Slowest relaxation of collisions that conserve two charges

N particles react by
A + C ⇌ 2B, k = 1 forward, 1 back
A + E ⇌ B + D, k = 2 forward, 3 back
B + E ⇌ C + D, k = 2 forward, 3 back
at rates k·nn′/N, or k·n(n − 1)/N for like reactants. Bound the master equation's least nonzero decay rate Δ, over all compositions, as N → ∞.

All bounds are rounded outwards (lower ones down, upper ones up).

Write dp/dt = −Hp/N. Detailed balance holds at A:B:C:D:E = 1:1:1:2:3, so H is similar to a sum of positive terms hᵢⱼ, one for each pair of particles. It conserves n(B) + 2n(C) − n(D) and n(B) + 2n(C) + n(E). Two particles: H = [[1,−2], [−1,2]] on AC,BB; H = [[2,−3], [−2,3]] on AE,BD; H = [[2,−3], [−2,3]] on BE,CD; and H = 0 on any other pair. So a pair term has norm 5.

Upper bounds. The fractions obey a′ = −ac − 2ae + b² + 3bd, b′ = 2ac + 2ae − 2b² − 3bd − 2be + 3cd, c′ = −ac + b² + 2be − 3cd, d′ = 2ae − 3bd + 2be − 3cd, e′ = −2ae + 3bd − 2be + 3cd. Near an equilibrium, linear observables are eigenfunctions up to an error of order 1/√N, so each nonzero eigenvalue x of the linearized dynamics is at least Δ. Among the species present, its matrix is minus the Jacobian. For absent species it is instead minus the rate matrix of one such particle in that background, which counts as lost when a reaction leaves two of them. A search for equilibria with low x gave these examples. By composition A:B:C:D:E,
1:0:0:0:0 has [[0,0,0,0,0], [0,0,0,0,0], [0,0,1,0,0], [0,0,0,0,0], [0,0,0,0,2]], x³(x − 1)(x − 2) = 0, so Δ ≤ 1.
0:0:1:0:0 has [[1,0,0,0,0], [0,0,0,0,0], [0,0,0,0,0], [0,0,0,3,0], [0,0,0,0,0]], x³(x − 1)(x − 3) = 0, so Δ ≤ 1.
0:0:2:0:1 has [[4,0,0,0,0], [0,2,0,−6,0], [0,0,0,0,0], [0,−2,0,6,0], [0,0,0,0,0]]/3, x³(3x − 4)(3x − 8) = 0, so Δ ≤ 4/3.
0:0:0:1:2 has [[4,−3,0,0,0], [−4,7,−3,0,0], [0,−4,3,0,0], [0,0,0,0,0], [0,0,0,0,0]]/3, x³(9x² − 42x + 37) = 0, so Δ ≤ (7 − 2√3)/3 ≤ 1.179.
36:6:1:0:0 has [[1,−12,36,0,0], [−2,24,−72,0,0], [1,−12,36,0,0], [0,0,0,21,−84], [0,0,0,−21,84]]/43, x³(43x − 61)(43x − 105) = 0, so Δ ≤ 61/43.
3:72:1728:1:36 has [[1800,−147,3,−216,6], [−3528,363,−9,−4968,138], [1728,−216,6,5184,−144], [−72,−69,3,5400,−150], [72,69,−3,−5400,150]]/1840, x³(1692800x² − 7101480x + 5897151) = 0, so Δ ≤ 1.141.

Lower bounds. H² sums products of pair terms that coincide (≥ 0), share one particle (T) or are disjoint (R ≥ 0). If T + tR ≥ κH for n particles and some fixed t, averaging over the n-subsets of N particles gives T + tR(n − 3)/(N − 3) ≥ κH(N − 2)/(n − 2). For large N the left side is at most H², so Δ ≥ κ/(n − 2). For n = 3, κ is the least generalized eigenvalue away from the zero mode. On the classes of connected states on which H acts, leaving out repeated spectra:
AAC,ABB: H = [[2,−2], [−2,2]], T = [[2,−2], [−2,2]], κ = 1
AAE,ABD: H = [[4,−3], [−4,3]], T = [[8,−6], [−8,6]], κ = 2
ABC,BBB: H = [[1,−6], [−1,6]], T = [[4,−24], [−4,24]], κ = 4
ABE,ACD,BBD: H = [[4,−3,−6], [−2,4,−2], [−2,−1,8]], T = [[14,−3,−36], [−2,6,−6], [−12,−3,42]], 5κ² − 34κ + 39 = 0, κ = (17 − √94)/5
ACE,BBE,BCD: H = [[3,−2,−3], [−1,6,−3], [−2,−4,6]], T = [[4,0,−6], [0,24,−18], [−4,−24,24]], κ² − 6κ + 6 = 0, κ = 3 − √3
ADE,BDD: H = [[2,−6], [−2,6]], T = [[6,−18], [−6,18]], κ = 3
AEE,BDE,CDD: H = [[4,−3,0], [−4,5,−6], [0,−2,6]], T = [[8,−12,18], [−16,24,−36], [8,−12,18]], κ(κ − 5) = 0, κ = 0
That proves nothing.
For n = 4, t = 1, κ is the least generalized eigenvalue away from the zero mode. On the worst classes of connected states on which H acts, leaving out repeated spectra:
AAAC,AABB: H = [[3,−2], [−3,2]], T + R = [[6,−4], [−6,4]], κ = 2
AAAE,AABD: H = [[6,−3], [−6,3]], T + R = [[24,−12], [−24,12]], κ = 4
AABE,AACD,ABBD: H = [[6,−3,−6], [−2,5,−2], [−4,−2,8]], T + R = [[36,−6,−48], [−4,14,−8], [−32,−8,56]], κ² − 10κ + 20 = 0, κ = 5 − √5
AACC,ABBC,BBBB: H = [[4,−2,0], [−4,3,−12], [0,−1,12]], T + R = [[12,−8,24], [−16,20,−144], [4,−12,120]], κ² − 13κ + 28 = 0, κ = (13 − √57)/2
AACE,ABBE,ABCD,BBBD: H = [[6,−2,−3,0], [−2,8,−3,−9], [−4,−4,7,−6], [0,−2,−1,15]], T + R = [[26,−10,−18,36], [−10,62,−15,−144], [−24,−20,46,−78], [8,−32,−13,186]], 23κ³ − 527κ² + 3510κ − 6942 = 0, κ = 3.708
AAEE,ABDE,ACDD,BBDD: H = [[8,−3,0,0], [−8,7,−6,−12], [0,−2,7,−2], [0,−2,−1,14]], T + R = [[48,−30,18,36], [−80,74,−42,−180], [16,−14,30,−12], [16,−30,−6,156]], 2κ³ − 43κ² + 258κ − 396 = 0, κ = 2.364
ABEE,ACDE,BBDE,BCDD: H = [[8,−3,−6,0], [−4,6,−2,−6], [−4,−1,12,−6], [0,−2,−4,12]], T + R = [[60,−21,−84,54], [−28,34,18,−66], [−56,9,138,−108], [24,−22,−72,120]], 7κ³ − 165κ² + 1113κ − 2283 = 0, κ = 4.204
ACCE,BBCE,BCCD: H = [[4,−2,−3], [−2,6,−6], [−2,−4,9]], T + R = [[10,−2,−12], [−2,38,−54], [−8,−36,66]], 5κ² − 51κ + 94 = 0, κ = (51 − √721)/10
ACEE,BBEE,BCDE,CCDD: H = [[5,−2,−3,0], [−1,10,−3,0], [−4,−8,8,−12], [0,0,−2,12]], T + R = [[16,0,−18,36], [0,80,−36,36], [−24,−96,84,−180], [8,16,−30,108]], 3κ³ − 62κ² + 359κ − 552 = 0, κ = 2.454
ADEE,BDDE,CDDD: H = [[4,−6,0], [−4,8,−9], [0,−2,9]], T + R = [[20,−42,54], [−28,66,−108], [8,−24,54]], (κ − 2)(κ − 9) = 0, κ = 2
AEEE,BDEE,CDDE: H = [[6,−3,0], [−6,7,−6], [0,−4,6]], T + R = [[24,−24,18], [−48,56,−48], [24,−32,30]], (κ − 1)(κ − 8) = 0, κ = 1
So Δ ≥ 1/2.

Lower bounds on Δ as n grows. Knabe's version uses only the n-particle gap ε and the pair term's norm, and the other columns are κ/(n − 2):
n | largest matrix | gap ε of H ≥ | Knabe (ε − 5)/(n − 2) | t = 0 | t = 1 | t = 100 | seconds
3 | 3 | 4 | none | none | none | none | 0.03
4 | 4 | 5 | none | 1/2 | 1/2 | 1/2 | 0.2
5 | 6 | 6 | 1/3 | 0.742 | 0.742 | 0.742 | 0.2
7 | 9 | 8 | 3/5 | 0.910 | 0.910 | 0.910 | 0.5
10 | 16 | 11 | 3/4 | 1 | 1 | 1 | 1
15 | 31 | 16 | 11/13 | 1 | 1 | 1 | 3

So Δ = 1 exactly. A worst state (uncertified) at n = 15, t = 100 has mean composition 92:2:6:≈0:≈0%, against 100:0:0:0:0% for the nearest tied best equilibrium above.